Stability against breakup of charges (−1, −3, +3, +1) of masses (2, 1.5, 1, 1) in a plane

Four point charges move in a continuous plane, with H = Σ pᵢ²/2mᵢ + Σᵢ<ⱼ qᵢqⱼ/rᵢⱼ and ħ = 1. Particles 1 to 4 have charges −1, −3, +3, +1 and masses 2, 1.5, 1, 1. E is the bottom of the spectrum, at zero total momentum. Labels such as 13 name groups of particles. Is there a bound state, and by how much?

All bounds are rounded outwards (lower ones down, upper ones up). Percentages come from the printed numbers and, except the first trial function's, are rounded down.

By the HVZ theorem the continuum starts at the lowest breakup into two fragments. A trial energy proves binding only against lower bounds on those. A fragment with no attraction counts as 0, and a pair with attraction −g/r and ν = 1/mᵢ + 1/mⱼ has −2g²/ν. Triples are bounded below by a verified local energy (Barta) or by their pairs. Upper bounds come from Gaussians or from their own breakups. Rounded outwards:
13: g = 3, ν = 1.5, energy −12
14: g = 1, ν = 1.5, energy [−1.3334, −1.3333]
23: g = 9, ν = 5/3, energy −97.2
24: g = 3, ν = 5/3, energy −10.8
123: [−97.4631, −97.2000], not shown to be below its pair 23
124: [−10.8155, −10.8000], not shown to be below its pair 24
134: [−12.0215, −12.0000], not shown to be below its pair 13
234: [−97.4157, −97.2000], not shown to be below its pair 23

The breakups are:
fragments | their charges | energy
14 + 23 | 0, 0 | [−98.5334, −98.5333]
234 + 1 | +1, −1 | [−97.4157, −97.2000]
123 + 4 | −1, +1 | [−97.4631, −97.2000]
13 + 24 | +2, −2 | −22.8
134 + 2 | +3, −3 | [−12.0215, −12.0000]
124 + 3 | −3, +3 | [−10.8155, −10.8000]
12 + 34 | −4, +4 | 0
The lowest is 14 + 23.

A first trial function is exp(−Σ aᵢⱼrᵢⱼ²), with a₁₃ = 0.042, a₁₄ = 0.68, a₂₃ = 46, a₂₄ = 0.034 and the rest zero. Its kinetic energy is Σaν ≈ (0.042 × 1.5 + 0.68 × 1.5 + 46 × 5/3 + 0.034 × 5/3) ≈ 77.8. Each ⟨1/r⟩ is √(2π/Ω), where Ω is the pair's resistance in a network of conductances aᵢⱼ: Ω₁₂ = 13.45, Ω₁₃ = 13.45, Ω₁₄ = 1.431, Ω₂₃ = 0.02173, Ω₂₄ = 13.60, Ω₃₄ = 13.60. The potential energy is 3 × 0.6835 − 3 × 0.6835 − 2.095 − 9 × 17.00 − 3 × 0.6797 + 3 × 0.6797 ≈ −155.1. The total, about −77.3, is 22% short of −98.5334.

Sums of such Gaussians, with every aᵢⱼ locally optimized as a random search adds terms, under a growing cap on their widths, give in ball arithmetic the upper bounds U. Margins are relative, and rounded down.
Gaussians | U | margin below −98.5334 | seconds
1 | −77.38 | −21.5% | 0.04
3 | −96.93 | −1.63% | 0.1
8 | −98.29 | −0.248% | 0.4
20 | −98.5060 | −0.0279% | 0.8
60 | −98.5247 | −0.00883% | 1.7
200 | −98.5381 | 0.00476% | 6.0

U first passes −98.5334 with 200 Gaussians. The system is bound, by at least 0.00470. A separate splitting of H into triples gives E ≥ −99.47, so the binding energy is at most 0.937.

In the last trial state (⟨1/r⟩ is rounded so as to raise the energy, and ⟨r⟩ is uncertified):
pairs | qᵢqⱼ | ⟨1/r⟩ | ⟨r⟩ | ⟨r⟩ of the pair alone
12 | +3 | 0.61822 | 3.83 | –
13 | −3 | 0.63862 | 3.83 | 0.250
14 | −1 | 2.6727 | 0.747 | 0.750
23 | −9 | 21.588 | 0.0927 | 0.0926
24 | −3 | 0.61018 | 3.87 | 0.278
34 | +3 | 0.59417 | 3.87 | –